Stacking of close-packed layers, with J₁, J₂ and J₃

An infinite stack of close-packed layers has each layer in position A, B or C, unlike the one below. Let σᵢ = +1 if the step to layer i is A→B, B→C or C→A, and −1 otherwise. The energy is the sum over i of w = −J₁σᵢ₋₁σᵢ − J₂σᵢ₋₂σᵢ − J₃σᵢ₋₃σᵢ. Bound the least energy per layer, E₀, over all sequences, for (J₁, J₂, J₃) = (1, −3, −5), (3, 6, −7) and (−3, −2, −1).

Call a layer h if its two neighbours have the same position, and c otherwise. Then σ changes sign exactly at the h layers, so the letters fix every term. A sequence is a walk v → v′ on 4 states, the last two symbols, and w(x) is the cost of appending x. For any function u, u(v′) − u(v) telescopes, so E₀ ≥ min [w + u(v′) − u(v)] over all steps. Any cycle's mean cost is an upper bound, and the best u reaches the minimum mean cycle.

For (1, −3, −5), no step is cheaper than appending c to ch, so E₀ ≥ −1 − 3 − 5 = −9.

v | w(c) | w(h)
cc | 7 | −7
ch | −9 | 9
hc | −3 | 3
hh | 1 | −1

Write the state as ab, with c = +1 and h = −1. A linear program finds the best polynomial u of each degree.
Degree 1, 2 coefficients: u = (−5a − b)/3 gives E₀ ≥ −19/3. Then no excess Δ = w + u(v′) − u(v) + 19/3 is negative:

v | u | Δ(c) | Δ(h)
cc | −2 | 40/3 | 0
ch | −4/3 | 0 | 56/3
hc | 4/3 | 0 | 20/3
hh | 2 | 20/3 | 16/3

Δ vanishes along ch → hc → cc → ch, which repeats (cch), the polytype 6H with layers ABCACB, so E₀ = (J₂ + 3J₃ − J₁)/3 = −19/3. No other cycle ties. A cheapest fault, …(cch) ch (cch)…, pays 20/3 on hc → ch. Now vary J₃ alone. As E₀ is concave, certificates at the crossings and limits (not shown) prove the whole table.

a ground state | E₀ | range
(cch) = 6H | (3J₃ − 4)/3 | J₃ ≤ −5/3
(ch) = 4H | −3 | −5/3 ≤ J₃ ≤ 7/3
(chh) = 9R | (−2 − 3J₃)/3 | J₃ ≥ 7/3

For (3, 6, −7), no step is cheaper than appending c to hc, so E₀ ≥ −3 − 6 − 7 = −16.

v | w(c) | w(h)
cc | −2 | 2
ch | −4 | 4
hc | −16 | 16
hh | 10 | −10

Degree 1, 2 coefficients: u = 3a gives E₀ ≥ −10. Then no excess Δ = w + u(v′) − u(v) + 10 is negative:

v | u | Δ(c) | Δ(h)
cc | 3 | 8 | 12
ch | 3 | 0 | 8
hc | −3 | 0 | 32
hh | −3 | 20 | 0

Δ vanishes along hh → hh, which repeats (h), the polytype 2H with layers AB, so E₀ = J₁ − J₂ + J₃ = −10. No other cycle ties. A cheapest fault, …(h) cchh (h)…, pays 20 on hh → hc, 12 on cc → ch and 8 on ch → hh, or 40 in all. Now vary J₂ alone.

a ground state | E₀ | range
(ch) = 4H | J₂ | J₂ ≤ −12
(cch) = 6H | (J₂ − 24)/3 | −12 ≤ J₂ ≤ 3
(h) = 2H | −4 − J₂ | J₂ ≥ 3

For (−3, −2, −1), no step is cheaper than appending h to cc, so E₀ ≥ −3 − 2 − 1 = −6.

v | w(c) | w(h)
cc | 6 | −6
ch | 0 | 0
hc | 4 | −4
hh | 2 | −2

Degree 1, 2 coefficients: u = −a − 2b gives E₀ ≥ −2. Then no excess Δ = w + u(v′) − u(v) + 2 is negative:

v | u | Δ(c) | Δ(h)
cc | −3 | 8 | 0
ch | 1 | 0 | 4
hc | −1 | 4 | 0
hh | 3 | 0 | 0

Δ vanishes along hh → hh, which repeats (h), the polytype 2H with layers AB, so E₀ = J₁ − J₂ + J₃ = −2. The only other such cycle, (ch) = 4H, shares no state with it, so there is no residual entropy. Now vary J₃ alone.

a ground state | E₀ | range
(h) = 2H | J₃ − 1 | J₃ ≤ −1
(ch) = 4H | −2 | −1 ≤ J₃ ≤ 1/3
(chh) = 9R | (−5 − 3J₃)/3 | J₃ ≥ 1/3